The best shape of cluster for the spinless t–V model on a branched chain with three sites per cell at n = 1/2

Spinless fermions move on an infinite one-dimensional lattice with sites A, B and C in each cell. Each cell's bonds, with the far end's cell offset in brackets, are of two types:
  α: A–C, B–C
  β: C–C(1)
Coordination numbers are 1 for A and B, and 4 for C.

  H = Σ_bonds [−t T_ij + V q_i q_j],

with T_ij = c†_i c_j + h.c. and q_i = n_i − ½. Here t = 1 and V = 3. There are n = 1/2 fermions per site, or 3/2 per cell, and e is the ground-state energy per site.

Which of these clusters of nine sites gives the highest lower bound on e? Sites are named by position, so B1 is site B of cell 1.
  (a) A0 C0 C1 C2 C3 C4 C5 C6 C7
  (b) C0 A1 C1 C2 A3 B3 C3 C4 C5
  (c) A0 C0 A1 C1 C2 A3 B3 C3 C4
  (d) A0 C0 A1 B1 C1 A2 C2 C3 C4
  (e) A0 B0 C0 A1 C1 C2 A3 B3 C3
  (f) C0 A1 C1 A2 B2 C2 A3 C3 C4
  (g) A0 B0 C0 A1 B1 C1 A2 C2 C3
  (h) A0 C0 A1 B1 C1 A2 B2 C2 C3
  (i) A0 B0 C0 A1 B1 C1 A2 B2 C2

Bounds are rounded outwards (lower ones down, upper ones up). Gaps come from the printed numbers.

Averaging a ground state over the lattice's symmetries keeps its energy and gives equivalent terms equal means. The equivalent sites are A ~ B. So if a cluster operator h has the same total coefficient, for each type of term, as one cell of H, then 3e = ⟨h⟩, which is at least the lowest level λ of h over all sectors of particle number. Particle–hole symmetry makes a chemical potential unnecessary. A cluster's means refer to the lowest state of h, or to a mixture if there are several. A cell has two α bonds and one β bond, so with the sites numbered as listed, equal weights are:
cluster | bonds | shape | weight of a bond (α, β) | of a site (A, C)
(a) | α 12, β 23 34 45 56 67 78 89 | path | 2, 1/7 | 2, 1/8
(b) | α 23 57 67, β 13 34 47 78 89 | tree | 2/3, 1/5 | 2/3, 1/6
(c) | α 12 34 68 78, β 24 45 58 89 | tree | 1/2, 1/4 | 1/2, 1/5
(d) | α 12 35 45 67, β 25 57 78 89 | tree | 1/2, 1/4 | 1/2, 1/5
(e) | α 13 23 45 79 89, β 35 56 69 | tree | 2/5, 1/3 | 2/5, 1/4
(f) | α 23 46 56 78, β 13 36 68 89 | tree | 1/2, 1/4 | 1/2, 1/5
(g) | α 13 23 46 56 78, β 36 68 89 | tree | 2/5, 1/3 | 2/5, 1/4
(h) | α 12 35 45 68 78, β 25 58 89 | tree | 2/5, 1/3 | 2/5, 1/4
(i) | α 13 23 46 56 79 89, β 36 69 | tree | 1/3, 1/2 | 1/3, 1/3

Upper bounds come from trial states. Uncorrelated sites, filled at random, have energy 0. A Hartree–Fock state in a doubled cell (densities that differ by up to 0.91 on equivalent sites) gives e ≤ −0.92290. A matrix-product state of bond dimension 16 gives e ≤ −0.92625. A gap is the distance from a lower bound to −0.92625, relative to the energy 0.92625 gained over the uncorrelated sites.

N lists the particle numbers in one optimal mixture, with uncertified probabilities.
cluster | equal weights | optimized weights | gap | N | seconds
(a) | −1.48620 | −1.26245 | 36% | 2 (0.066), 3 (0.130), 4 (0.304), 5 (0.303), 6 (0.130), 7 (0.066), others (0.001) | 0.4
(b) | −1.10021 | −0.96680 | 4.4% | 2 (0.05), 3 (0.43), 4 (0.02), 5 (0.02), 6 (0.43), 7 (0.05) | 0.3
(c) | −1.10069 | −0.96749 | 4.5% | 2 (0.011), 3 (0.447), 4 (0.041), 5 (0.041), 6 (0.447), 7 (0.012), others (0.001) | 0.5
(d) | −1.15736 | −0.94885 | 2.4% | 3 (0.11), 4 (0.39), 5 (0.39), 6 (0.11) | 0.4
(e) | −1.01480 | −0.98362 | 6.2% | 3 (0.03), 4 (0.47), 5 (0.47), 6 (0.03) | 0.3
(f) | −1.06462 | −0.94783 | 2.3% | 4 (0.50), 5 (0.50) | 0.2
(g) | −0.99609 | −0.93698 | 1.2% | 4 (0.50), 5 (0.50) | 0.3
(h) | −0.99933 | −0.93311 | 0.74% | 4 (0.50), 5 (0.50) | 0.3
(i) | −0.94978 | −0.93225 | 0.65% | 3 (0.01), 4 (0.49), 5 (0.49), 6 (0.01) | 0.2

Cluster (i) is best either way. Reweighting helps (a) most, by 0.22375.

The weights of (a) round to
  h = −2 T_12 − T_23 + 6 q_1 q_2 + 3 q_2 q_3.
With 0, 1, 2, … fermions the lowest levels are about 2.25, −3.787, −3.787, −3.787, −3.787, −3.787, −3.787, −3.787, −3.787, 2.25. The proved minimum gives e ≥ −3.78734/3 ≥ −1.26245.

For (i), h is the sum over rows of the coefficient times the average of the operators.
operators | equal share | mean at equal shares (uncertified) | optimized coefficient, rounded
T_ij on α bonds, total −2:
  T_13, T_23, T_79, T_89 | 2/3 | 0.45 | −0.57
  T_46, T_56 | 1/3 | 0.35 | −1.43
q_i q_j on α bonds, total 6:
  q_1 q_3, q_2 q_3, q_7 q_9, q_8 q_9 | 2/3 | −0.21 | 0
  q_4 q_6, q_5 q_6 | 1/3 | −0.21 | 6
The terms that leave no choice add −(T_36 + T_69)/2 + 3(q_3 q_6 + q_6 q_9)/2.
The levels are about 2.25, −2.67, −2.74, −2.797, −2.797, −2.797, −2.797, −2.74, −2.67, 2.25. The proved minimum gives e ≥ −2.79673/3 ≥ −0.93225. Equal weights let ⟨T_13⟩ exceed ⟨T_46⟩ by 0.10, and the optimum brings both to about 0.41.

The gap 0.00600 of (i) splits among the terms of H by the difference of their uncertified means:
term | coefficient per site | mean in the bound | in the best trial state | part of the gap
T_ij on α bonds | −2/3 | 0.4107 | 0.4127 | −0.0013
T_ij on β bonds | −1/3 | 0.2079 | 0.1771 | 0.0103
q_i q_j on α bonds | 2 | −0.2115 | −0.2154 | −0.0078
q_i q_j on β bonds | 1 | −0.1662 | −0.1614 | 0.0048

Two shapes can share H, each adding its own λ. Pairing (i) with (h) gives −0.93215, and pairing it with (a), (b), (c), (d), (e), (f) or (g) gains nothing at this precision.

Result: −0.93215 ≤ e ≤ −0.92625, a gap of 0.64%. The lower bound comes from pairing (i) with (h), by a separate certificate that is not shown.

With V set to zero, the optimized bounds become (a) −0.74536, (b) −0.52705, (c) −0.52705, (d) −0.52705, (e) −0.57599, (f) −0.52705, (g) −0.52705, (h) −0.52705 and (i) −0.52705, so now (b), (c), (d), (f), (g), (h) and (i) tie for best.